Rabi-coupled bosons on the three-dimensional Lieb lattice at filling 1/2

Each site of the infinite three-dimensional Lieb lattice (A sites at the corners of cubes and B sites on their edges) holds any number of bosons a and b, with n = n_a + n_b. An A site (1/4 of all) has 6 neighbours, and a B site has 2 neighbours.
H = −Σ_⟨ij⟩ K_ij + Σ u_i, with K_ij = a_i†a_j + b_i†b_j + h.c. and u = 4n_a(n_a − 1) + 4n_b(n_b − 1) + 24n_a n_b − (1/3)(a†b + b†a).
Bound e, the lowest energy per site at mean density ⟨n⟩ = 1/2.

Bounds and percentage ranges are rounded outwards (lower ends down, upper ends up), and the tail's coefficients down. Gaps and other percentages come from the printed numbers.

Anderson's bound writes H as a sum of overlapping cluster Hamiltonians h, each at least its lowest level. A chemical potential handles the density: replacing u by v = u + 0.5n shifts e by 0.25. Each h conserves N = Σ n, so small N can be diagonalized (levels at or near the minimum are rounded down, to certified floors). For the tail of large N, h is bounded by a sum of one-site floors, since ±K_ij ≤ n_i + n_j, and minimizing over the composition, with a†b + b†a ≤ n, gives u ≥ 4n² − (13/3)n.
A bond, from A to B, has h = −K₁₂ + (1/6)v₁ + ½v₂. For N = 0…3 the lowest levels are 0, −0.9449, −0.94, 0.067. For whole n the floor is (2/3)n² − (59/36)n ≥ 2n − 59/12 on A and 2n² − (35/12)n ≥ 2n − 35/12 on B, so h ≥ 2N − 47/6, which is at least 0.1666 from N = 4 on. So e ≥ −0.25 + 3/2 × (−0.9449) ≥ −1.668.

For the star of bonds around an A site, let h be u + 1.07n at the centre, plus the mean of 3u + 3.21n − 6K over its 6 neighbours. For N = 0…8 the lowest levels are 0, −1.904, −2.735, −3.1029, −3.1038, −2.743, −1.957, −0.546, 1.808. For whole n the floor is 4n² − 9.2634n ≥ 3.28n − 9.0868 on the centre and 2n² − 2.6317n ≥ 3.28n − 3.9117 on each of 6 tips, so h ≥ 3.28N − 32.557, which is at least −3.037 from N = 9 on. The stars add up to H with u replaced by u + 1.07n, so e ≥ −0.535 + 1/4 × (−3.1038) ≥ −1.311.

Trial states bound e from above. The best Gutzwiller product of one-site states that was found has probabilities P(0), P(1), … ≈ 0.407, 0.525, 0.066, 0.002, <0.001, … with |⟨a⟩| = 0.70 and |⟨b⟩| = 0.23 on A, and 0.567, 0.420, 0.013, <0.001, … with |⟨a⟩| = 0.55 and |⟨b⟩| = 0.21 on B. From its unrounded amplitudes, on-site energy 0.1354 and hopping −1.302 give e ≤ −1.166. Products of clusters of 2 and 1 sites, holding 1/6 of the bonds, give −1.174. Those of 3 and 1 sites, holding 1/3 of the bonds, give −1.183.

In the table, a cluster's bonds first have equal weights within a class, each with its share of its ends. Then each u, n and bond gets its own weight. The chemical potential is optimized for every entry. Sectors up to the listed N (lower for a row's smaller clusters) are certified one by one, on symmetric states, which hold the lowest level by Perron–Frobenius. Gaps from the reweighted bounds to −1.183 are relative to T = 1.30, the size of the hopping energy in the cluster product.
clusters | sites | N ≤ | states in the largest sector | e ≥ (equal) | e ≥ (reweighted) | gap | seconds
bonds | 2 | 18 | 1330 | −1.668 | −1.668 | 37% | 0.3
pairs of adjacent bonds | 3, 3 | 7 | 416 | −1.470 | −1.459 | 21% | 0.4
stars | 7, 3 | 14 | 88426 | −1.359 | −1.311 | 9.8% | 25

Once averaged over the lattice's symmetries, a state has the same ⟨n⟩, ⟨u⟩ and ⟨K⟩ throughout each class, and reweighting exploits that. The optimum of the equally weighted stars has these uncertified averages:
part | averages | its best share of the class's u or K
α: 1 A site of degree 6 | ⟨n⟩ = 0.68, ⟨u⟩ = 0.41 | 0.99
β: 6 B sites of degree 1 | ⟨n⟩ = 0.41, ⟨u⟩ = −0.04 | 1.00
6 bonds α–β | ⟨K⟩ = 0.90 | 1.00
γ: 1 B site of degree 2 | ⟨n⟩ = 0.51, ⟨u⟩ = −0.04 | <0.01
δ: 2 A sites of degree 1 | ⟨n⟩ = 0.74, ⟨u⟩ = 0.23 | 0.01
2 bonds γ–δ | ⟨K⟩ = 1.07 | <0.01
After reweighting, and leaving out any cluster whose bonds get almost no weight, ⟨u⟩ = 0.45 on A sites, ⟨u⟩ = −0.04 on B sites and ⟨K⟩ = 0.93 on bonds. Leaving the weights of n, of u or of the bonds unoptimized gives −1.332, −1.347 or −1.344. With all weights free, also making equivalent sites agree on every P(n) up to n = 4 adds nothing visible. Thus −1.311 ≤ e ≤ −1.183, and the Gutzwiller bound is too high by 1.3% to 12% of T.

With the hopping scaled by s, using reweighted pairs of adjacent bonds:
s | e ≥ | Gutzwiller e ≤
1/4 | −0.447 | −0.369
1/2 | −0.758 | −0.603
3/4 | −1.096 | −0.866
5/4 | −1.840 | −1.508
3/2 | −2.234 | −1.873
2 | −3.040 | −2.643
As e is concave in s, the true hopping energy at s = 1 is at least (−3.04 + 1.183)/1 = −1.857 and at most (−1.183 + 0.447)/0.75 < −0.981.